Ground-state conditions on ⟨XX + YY⟩ for the spin-1/2 XXZ model in a field on a modulated body-centred cubic lattice, J = (−0.3, 1), Δ = 0.5, h = 2

Spins 1/2 with Pauli matrices X, Y, Z sit on an infinite body-centred cubic lattice with a periodic pattern of couplings. Its 3D cell has four sites (A1 to A4), and A2(−1,0,1) is A2 shifted by (−1,0,1) cells. Each cell's 16 bonds form two symmetry classes:
class 1, J₁ = −0.3: A1–A2, A1–A2(−1,0,1), A1–A4, A1–A4(−1,−1,0), A2–A3, A2–A3(1,−1,0), A3–A4, A3–A4(−1,0,−1) (making separate nets)
class 2, J₂ = 1: A1–A2(−1,0,0), A1–A2(0,0,1), A1–A4(−1,0,0), A1–A4(0,−1,0), A2–A3(1,0,0), A2–A3(0,−1,0), A3–A4(−1,0,0), A3–A4(0,0,−1) (making separate nets)
H = Σ J (XᵢXⱼ + YᵢYⱼ + Δ ZᵢZⱼ) − h Σ Zᵢ counts each bond once, with Δ = 0.5 and h = 2. Bound t₂, the mean of ⟨XX + YY⟩ over the class-2 bonds, from both sides, for every periodic state that has the least energy per site, e.

Bounds and ranges are rounded outwards (lower ends down, upper ends up). Widths and percentages come from the printed numbers.

Let t₁, t₂ be the means of ⟨XX + YY⟩ over each class, z₁, z₂ those of ⟨ZZ⟩ over each class and m that of ⟨Z⟩ over the sites. Then e = −0.6 t₁ + 2t₂ − 0.3 z₁ + z₂ − 2m. Averaged over spin rotations about z, a bond has ⟨XX⟩ = ⟨YY⟩ = t/2. A ground state is stationary, ⟨[H, O]⟩ = 0 for any local O. It is also stable, ⟨P†[H, P]⟩ ≥ 0, as no local operator P can lower its energy (Bratteli–Kishimoto–Robinson). Both conditions are linear in the state, so they survive averaging over symmetries.

Call A1 site 0 and its neighbours A2, A4, A2(−1,0,1), A4(−1,−1,0), A2(−1,0,0), A2(0,0,1), A4(−1,0,0), A4(0,−1,0) sites 1 to 8. Then
  [H, X₀]/2i = −2Y₀ − 0.15 Y₀Z₁ − 0.15 Y₀Z₂ − 0.15 Y₀Z₃ − 0.15 Y₀Z₄ + 0.5 Y₀Z₅ + 0.5 Y₀Z₆ + 0.5 Y₀Z₇ + 0.5 Y₀Z₈ + 0.3 Z₀Y₁ + 0.3 Z₀Y₂ + 0.3 Z₀Y₃ + 0.3 Z₀Y₄ − Z₀Y₅ − Z₀Y₆ − Z₀Y₇ − Z₀Y₈
  [H, Y₀]/2i = 2X₀ + 0.15 X₀Z₁ + 0.15 X₀Z₂ + 0.15 X₀Z₃ + 0.15 X₀Z₄ − 0.5 X₀Z₅ − 0.5 X₀Z₆ − 0.5 X₀Z₇ − 0.5 X₀Z₈ − 0.3 Z₀X₁ − 0.3 Z₀X₂ − 0.3 Z₀X₃ − 0.3 Z₀X₄ + Z₀X₅ + Z₀X₆ + Z₀X₇ + Z₀X₈
For P = aX₀ + ibY₀, stability reads a²(2m + 0.6 z₁ − 2z₂ + 0.6 t₁ − 2t₂) + 2ab(−2 + 1.4 m) + b²(2m + 0.6 z₁ − 2z₂ + 0.6 t₁ − 2t₂) ≥ 0 for all real a and b. In particular a = ±b gives 6.8 m + 1.2 z₁ − 4z₂ + 1.2 t₁ − 4t₂ − 4 ≥ 0 and 1.2 m + 1.2 z₁ − 4z₂ + 1.2 t₁ − 4t₂ + 4 ≥ 0.

Any state bounds e from above. These repeat a unit along the given cell vectors, perhaps with commuting or disjoint gates on top, so that interval arithmetic can evaluate them on the infinite lattice.
optimized unit | repeated by | e ≤
eight unentangled spins | (1,1,0) (1,0,1) (1,−1,0) | −2.9030
eight spins with 32 commuting gates exp(−iθSᶻSᶻ), one a bond, in local axes | (1,1,0) (1,0,1) (1,−1,0) | −3.1125
one 16-site cluster | (2,1,−1) (1,0,1) (1,−1,0) | −3.0282
one 16-site cluster joined by four 4-site gates | (2,1,−1) (1,0,1) (1,−1,0) | −3.1248

The matrix ⟨P†Q⟩ over any list of operators is positive semidefinite in every state. A ground state averaged over symmetries keeps its energy, so entries can be equated under translations and 16 point operations, and many vanish or coincide by spin symmetries and time reversal. Optimizing over the remaining entries, or moments, is a semidefinite program, whose dual certificate is verified in interval arithmetic. The list is centred on A1, with 1 included, and reach is the sum of an operator's sites' distances from the centre, in bonds. This positivity uses X, Y, Z to reach 3 (273); H's own bond strings to reach 1 (24); other Pauli strings on bonds to reach 1 (48). Stability uses X, Y, Z to reach 1 (27); bond strings to reach 1 (72). The equations come from those short products O of two listed operators whose commutator needs no new moment. Each row minimizes and maximizes t₂, and also e where no trial energy is assumed.
row | constraints | moments | equations | t₂ | width, of the possible 4 | e | seconds for t₂
1 | positivity, and e at most the unentangled state's | 717 | 0 | −1.146 to −0.732 | 10% | ≥ −3.2739 | 2
2 | positivity, and e at most the best trial state's | 717 | 0 | −1.128 to −0.869 | 6.5% | ≥ −3.2739 | 2
3 | positivity and stationarity, with no trial state | 717 | 5 | −1.151 to 1.151 | 58% | −3.2739 to 3.2138 | 2
4 | row 3, and stability for P on one site | 717 | 5 | −1.151 to 0.178 | 33% | −3.2739 to −0.9756 | 2
5 | row 3, and stability for sums of one-site operators | 717 | 5 | −1.135 to 0.068 | 30% | −3.2739 to −1.0085 | 2
6 | row 5, with bond strings in those sums | 1207 | 23 | −1.135 to −0.067 | 27% | −3.2739 to −1.2892 | 5
7 | row 6 without stationarity | 1207 | 0 | −1.135 to −0.067 | 27% | −3.2739 to −1.2882 | 5
8 | row 6, and e at most the best trial state's | 1207 | 23 | −1.119 to −0.880 | 6.0% | ≥ −3.2739 | 5
9 | row 8 with longer lists | 2247 | 23 | −1.118 to −0.889 | 5.7% | ≥ −3.2640 | 24

Row 9 takes H's own bond strings to reach 3 (192) for positivity. The trial energy alone (row 2) leaves a window of 0.259, stability and stationarity alone (row 6) leave 1.068, and together (row 8) they leave 0.239. With no wavefunction at all, the conditions prove e ≤ −1.2892, which is weaker than even the unentangled state.

The rows' certificates aren't printed. Row 9 gives the best lower bound on e, and a trial state the best upper one. So −3.2640 ≤ e ≤ −3.1248, which is 0.2218 to 0.3610 below the unentangled state's −2.9030. Diagonalizing 16 sites with periods (2,0,0) (0,1,1) (0,1,−1) gives an uncertified −3.2494.
The result is −1.118 ≤ t₂ ≤ −0.889, from row 9. The unentangled state has −0.908, and the best trial state has −1.004. Row 8 also bounds other symmetry-averaged means:
mean | proved range
t₁ | 0.461 to 1.030
z₁ | −0.132 to 0.295
z₂ | −0.329 to 0.070
XX on A1–A3 (2 steps apart) | 0.277 to 0.597
XX on A1–A1(1,0,0) (2 steps apart) | −0.597 to −0.198
XX on A1–A2(1,0,0) (3 steps apart) | −0.564 to −0.131

At other fields, row 6 needs no trial state to give:
h | t₂ | e | width of e's range, relative to its lower end
0.5 | −1.151 to −0.044 | −3.0153 to −0.6771 | 78%
1 | −1.151 to −0.033 | −3.0673 to −0.7609 | 75%
1.5 | −1.149 to −0.040 | −3.1535 to −0.9729 | 69%
2.5 | −1.109 to −0.078 | −3.4278 to −1.6395 | 52%
3 | −1.071 to −0.059 | −3.6132 to −2.0331 | 44%
4 | −0.963 to 0.001 | −4.0719 to −3.1364 | 23%